Temple and Schur bounds for Mn₄Fe as a 5-site fragment of the honeycomb lattice

Sites 1, 2, 4, 5 are Mn²⁺ (s = 5/2); site 3 is Fe³⁺ (s = 5/2). H = Σ J Sᵢ·Sⱼ over 4 bonds (model values, cm⁻¹):
J = 25 on 3–5
J = 20 on 1–3, 3–4
J = 5 on 2–4
Bound E(S), the lowest energy of total spin S, and find the ground state's spin.

Bounds are rounded outwards (lower ones down, upper ones up), and the squared elements w and the terms of Schur's sum are rounded up. Errors and differences come from the printed numbers.

With S(…) summing spins, H is H₀ = 20 S(1,4,5)·S₃ plus V = 5 S₂·S₄ + 5 S₃·S₅. If S(1,5), S(1,4,5) and S(1,3,4,5) have spins a, b and c, H₀ has Kambe's levels ε = −10 b(b+1) + 10 c(c+1) − 87.5. Piece by piece,
  5 S₂·S₄ ≥ −5×(5/2)×(5/2 + 1) = −43.75
  5 S₃·S₅ ≥ −5×(5/2)×(5/2 + 1) = −43.75
So V ≥ −43.75 − 43.75 = −87.5.

By Weyl, a sector's nth level is at least its nth ε − 87.5; ρ is this bound for n = 2. Its first Kambe state has ⟨H⟩ = η ≥ E, where each bond of V adds J × projection factors × the dot product of the groups it joins. V's squared elements w to other states follow from 6j symbols, and only nonzero ones are listed. Temple gives E ≥ η − Σw/(ρ − η) if η < ρ. The Schur complement gives E ≥ L if L < ρ and Σ w/(ε − 87.5 − L) ≤ η − L.

S = 5/2, 111 multiplets: (a, b, c) = (5, 15/2, 5) at ε = −425, (4, 13/2, 4) at −375, (5, 13/2, 4) at −375, (3, 11/2, 3) at −325, …
  η = −425 + 5×(17/36)×(−15) + 5×(1/3)×(−85/4) = −2975/6, between −495.834 and −495.833, and ρ = −462.5.
  To (5, 13/2, 4) at −375: w = 5²×50/21 < 59.53
  To (4, 13/2, 5) at −275: w = 5²×50/21 < 59.53
  To (5, 13/2, 5) at −275: w = (5 + 5)²×50/63 < 79.37
  Temple: E ≥ −495.834 − 198.43/33.333 ≥ −501.79.
  Schur: L = −498.51 works, as 59.53/36.01 + 59.53/136.01 + 79.37/136.01 ≤ 1.654 + 0.438 + 0.584 = 2.676 ≤ 2.676.

S = 7/2, 120 multiplets: (a, b, c) = (5, 15/2, 5) at ε = −425, (4, 13/2, 4) at −375, (5, 13/2, 4) at −375, (3, 11/2, 3) at −325, …
  η = −425 + 5×(17/36)×(−23/2) + 5×(1/3)×(−85/4) = −35105/72, between −487.57 and −487.569, and ρ = −462.5.
  To (5, 13/2, 4) at −375: w = 5²×384/77 < 124.7
  To (5, 15/2, 6) at −305: w = 5²×2975/5184 < 14.35
  To (4, 13/2, 5) at −275: w = 5²×50/21 < 59.53
  To (5, 13/2, 5) at −275: w = (23×5 + 30×5)²×1/1134 < 61.93
  To (5, 13/2, 6) at −155: w = 5²×25/7128 < 0.08769
  Temple: E ≥ −487.57 − 260.59769/25.069 ≥ −497.97.
  Schur: L = −492.77 works, as 124.7/30.27 + 14.35/100.27 + 59.53/130.27 + 61.93/130.27 + 0.08769/250.27 ≤ 4.12 + 0.144 + 0.457 + 0.476 + 0.001 = 5.198 ≤ 5.2.

S = 9/2, 115 multiplets: (a, b, c) = (5, 15/2, 5) at ε = −425, (4, 13/2, 4) at −375, (5, 13/2, 4) at −375, (3, 11/2, 3) at −325, …
  η = −425 + 5×(17/36)×(−7) + 5×(1/3)×(−85/4) = −8585/18, between −476.945 and −476.944, and ρ = −462.5.
  To (5, 13/2, 4) at −375: w = 5²×78/11 < 177.3
  To (5, 15/2, 6) at −305: w = 5²×1190/1053 < 28.26
  To (4, 13/2, 5) at −275: w = 5²×50/21 < 59.53
  To (5, 13/2, 5) at −275: w = (7×5 + 15×5)²×2/567 < 42.69
  To (5, 13/2, 6) at −155: w = 5²×80/11583 < 0.1727
  Temple: E ≥ −476.945 − 307.9527/14.444 ≥ −498.27.
  Schur: L = −485.72 works, as 177.3/23.22 + 28.26/93.22 + 59.53/123.22 + 42.69/123.22 + 0.1727/243.22 ≤ 7.636 + 0.304 + 0.484 + 0.347 + 0.001 = 8.772 ≤ 8.775.

S = 11/2, 100 multiplets: (a, b, c) = (5, 15/2, 5) at ε = −425, (4, 13/2, 4) at −375, (5, 13/2, 4) at −375, (3, 11/2, 3) at −325, …
  η = −425 + 5×(17/36)×(−3/2) + 5×(1/3)×(−85/4) = −11135/24, between −463.959 and −463.958, and ρ = −462.5.
  To (5, 13/2, 4) at −375: w = 5²×256/33 < 194
  To (5, 15/2, 6) at −305: w = 5²×1275/832 < 38.32
  To (4, 13/2, 5) at −275: w = 5²×50/21 < 59.53
  To (5, 13/2, 5) at −275: w = (5 + 10×5)²×1/126 < 24.01
  To (5, 13/2, 6) at −155: w = 5²×75/8008 < 0.2342
  Temple: E ≥ −463.959 − 316.0942/1.458 ≥ −680.76, worse than Weyl's −512.5.
  Schur: L = −477.81 works, as 194/15.31 + 38.32/85.31 + 59.53/115.31 + 24.01/115.31 + 0.2342/235.31 ≤ 12.672 + 0.45 + 0.517 + 0.209 + 0.001 = 13.849 ≤ 13.851.

Diagonalization certifies −497.5298 ≤ E(5/2) ≤ −497.5297. Errors from that upper end, relative to η − E ≈ −495.833 + 497.5297 = 1.6967, with Schur and Ritz keeping the lowest Kambe states exactly:
  Weyl: ≥ −512.5 (882%)
  Temple: ≥ −501.79 (251%)
  1 state: ≥ −498.51 (58%), ≤ −495.833 (100%)
  3 states: ≥ −497.75 (13%), ≤ −496.72 (48%)
  6 states: ≥ −497.74 (12%), ≤ −496.74 (47%)
  12 states: ≥ −497.5374 (0.45%), ≤ −497.503 (1.6%)
  20 states: ≥ −497.5311 (0.083%), ≤ −497.5234 (0.37%)
Second-order perturbation theory, −495.833 − 59.53/50 − 59.53/150 − 79.37/150 ≈ −497.95, is too low by 25% of η − E.

For other spins Weyl gives E(13/2) ≥ −512.5 from (5, 15/2, 5), E(15/2) ≥ −512.5 from (5, 15/2, 5), E(3/2) ≥ −462.5 from (4, 13/2, 4), and no less for the rest. Schur improves that to E(13/2) ≥ −469.8 and E(15/2) ≥ −432.5. So S = 5/2 is lowest, by between −492.77 + 497.5297 = 4.7597 and −487.569 + 497.5298 = 9.9608 cm⁻¹.